Weighted clusters for the spin-1 bilinear-biquadratic model on the stacked J₁–J₂ honeycomb lattice, J = (1, 1, 1), b = 0.5

Spins 1 sit on the infinite stacked J₁–J₂ honeycomb lattice (identical layers directly above each other). Its 3D cell has two sites (A1, A2), and A2(−1,0,0) is A2 shifted by (−1,0,0) cells. Each cell's eleven bonds form three symmetry classes:
class 1, J₁ = 1: A1–A2, A1–A2(−1,0,0), A1–A2(0,−1,0) (in a layer, making sheets)
class 2, J₂ = 1: A1–A1(1,0,0), A1–A1(0,1,0), A1–A1(1,−1,0), A2–A2(1,0,0), A2–A2(0,1,0), A2–A2(1,−1,0) (in a layer, making sheets)
class 3, J₃ = 1: A1–A1(0,0,1), A2–A2(0,0,1) (between layers, making chains)
H = Σ J [Sᵢ·Sⱼ + b (Sᵢ·Sⱼ)²] counts each bond once, with b = 0.5 and ħ = 1. Bound the ground-state energy per site, e.

Bounds are rounded outwards (lower ones down, upper ones up), and a tiny safety margin can shift even round values. Gaps and percentages come from the printed numbers.

Let c₁, c₂, c₃ be the means of ⟨S·S⟩ over each class and q₁, q₂, q₃ those of ⟨(S·S)²⟩ over each class. Then e = 1.5 c₁ + 3c₂ + c₃ + 0.75 q₁ + 1.5 q₂ + 0.5 q₃. One bond has S·S = −2, −1, 1 at total spin 0, 1, 2, with levels 0, −0.5, 1.5. Term by term, e ≥ −(11/2) × 0.5 = −2.7500.

Any state bounds e from above. These repeat a unit along the given cell vectors, perhaps with commuting or disjoint gates on top, so that interval arithmetic can evaluate them on the infinite lattice.
optimized unit | repeated by | e ≤
16 unentangled spins | (2,−2,0) (1,1,0) (0,0,2) | 1.75 + 10⁻⁶
two 8-site clusters | (2,−2,0) (1,1,0) (0,0,2) | 1.6214
two 8-site clusters joined by four 3-site and two 2-site gates | (2,−2,0) (1,1,0) (0,0,2) | 1.5721

For Anderson's cluster bound, spread one cell's total couplings, 3 for c₁, 6 for c₂, 2 for c₃, 1.5 for q₁, 3 for q₂ and 1 for q₃, over the matching terms in a cluster, to make an operator W. Averaged over its symmetry copies, ⟨W⟩ = 2e in the ground state, so e ≥ λ/2 for its lowest eigenvalue λ. The weights can be tuned, and other terms added with weights that cancel over equivalent places, since neither changes that average. These are five of 23 clusters tried with tuned weights, each the best trade-off of bound and simplicity in its size range, except IV, picked as a weaker contrast:
I, a class-3 bond with three of its 20 neighbours: A1, A1(0,0,1), A2, A2(−1,0,0), A2(0,−1,0)
II, a square with two of its 30 neighbours: A1, A1(1,0,0), A1(1,0,1), A1(0,0,1), A2, A1(0,1,0)
III, a class-3 bond with six of its 20 neighbours: A1, A1(0,0,1), A2, A2(−1,0,0), A2(0,−1,0), A2(0,0,1), A2(−1,0,1), A2(0,−1,1)
IV, A1 with five of its eleven neighbours and two further sites: A1, A1(0,0,1), A1(0,0,−1), A1(0,0,2), A1(0,0,−2), A2, A2(−1,0,0), A2(0,−1,0)
V, A1 with three of its eleven neighbours and six further sites: A1, A2, A2(−1,0,0), A2(0,−1,0), A2(0,0,1), A2(0,0,−1), A2(−1,0,1), A2(−1,0,−1), A2(0,−1,1), A2(0,−1,−1)

The table has certified lower bounds on e, with the number of free weights in brackets. The gap is from a row's best bound to the best trial state's energy, relative to 2.0946, that state's depth below the infinite-temperature energy 11/3.
cluster | sites | bonds by class | equal weights | tuned weights | added pair terms | added four-site terms | gap | seconds
I | 5 | 3+3+1 | −1.0001 | none free | none free | none free | 123% | <0.1
II | 6 | 3+4+2 | −0.1152 | −0.0535 (6) | −0.0473 (8) | −0.0424 (14) | 77% | 0.2
III | 8 | 6+6+4 | −0.2406 | −0.0310 (2) | none free | none free | 77% | 0.4
IV | 8 | 3+3+4 | −0.8754 | −0.8663 (2) | −0.8663 (4) | none free | 116% | 0.3
V | 10 | 3+9+6 | −0.4335 | 0.0449 (2) | none free | not run | 73% | 8
On V, tuned weights close 24% of the gap from −0.4335 and added pair terms none. The 6 sites of II beat the 8 of IV by 0.8239.

Number the sites of V from 1 to 10. Each row's terms share its weight evenly.
for | terms | equal weight | mean in a ground state of that W | tuned weight
c₁ | 1–2, 1–3, 1–4 | 3 | −0.784 | 3
c₂ | 2–3, 2–4, 3–4 | 2 | −0.202 | 5.9
c₂ | 5–7, 5–9, 6–8, 6–10, 7–9, 8–10 | 4 | −0.966 | 0.1
c₃ | 2–5, 2–6, 3–7, 3–8, 4–9, 4–10 | 2 | −0.362 | 2
q₁ | 1–2, 1–3, 1–4 | 1.5 | 1.147 | 1.5
q₂ | 2–3, 2–4, 3–4 | 1 | 1.224 | 2.5
q₂ | 5–7, 5–9, 6–8, 6–10, 7–9, 8–10 | 2 | 1.051 | 0.5
q₃ | 2–5, 2–6, 3–7, 3–8, 4–9, 4–10 | 1 | 1.427 | 1
Equal weights let c₂ be −0.966 on 5–7 but −0.202 on the equivalent 2–3. Tuning gives these two terms the weights 0.017 and 2.0, and both means become −0.972 in a mixture of the tuned W's lowest states. For total Sᶻ = 0, 1, 2, 3, 4, W's lowest levels are 0.0899, 0.0899, 0.1602, 0.1602, 0.2159, and no other sector goes below the least of them. With these rounded weights, interval Cholesky factorization proves W ≥ 0.0898, so e ≥ 0.0449.

So 0.0449 ≤ e ≤ 1.5721, which is 0.1779 to 1.7051 below the unentangled state's 1.75.
uncertified mean | optimum of cluster V | best trial state | difference × coefficient in e
c₁ | −0.0173 | −0.3730 | −0.5336
c₂ | −0.9721 | −0.3716 | 1.8015
c₃ | −0.3049 | −0.9138 | −0.6089
q₁ | 1.3306 | 1.4224 | 0.0689
q₂ | 1.0448 | 1.4229 | 0.5672
q₃ | 1.4540 | 1.9179 | 0.2320
The last column adds up to 1.5271, which differs from cluster V's gap of 1.5272 owing to rounding.

Retuning cluster III, without added terms, at other values of b gives these bounds, beside some of its uncertified means:
b | e ≥ | q₁ | q₂ | q₃
−0.1 | −5.0892 | 1.86 | 1.94 | 2.65
0.1 | −3.0471 | 1.46 | 1.49 | 2.51
0.3 | −1.4184 | 1.34 | 1.15 | 1.84
0.7 | 1.2785 | 1.33 | 1.03 | 1.37
0.9 | 2.5555 | 1.33 | 1.02 | 1.29
1.3 | 5.0639 | 1.33 | 1.01 | 1.21
Used as a trial state at another b, the original ground state has energy e + (1.5 q₁ + 3q₂ + q₃)(b − 0.5), which can't be below that row's bound. Since e ≤ 1.5721, b = −0.1 gives 1.5 q₁ + 3q₂ + q₃ ≤ (−5.0892 − 1.5721)/(−0.6) ≤ 11.103.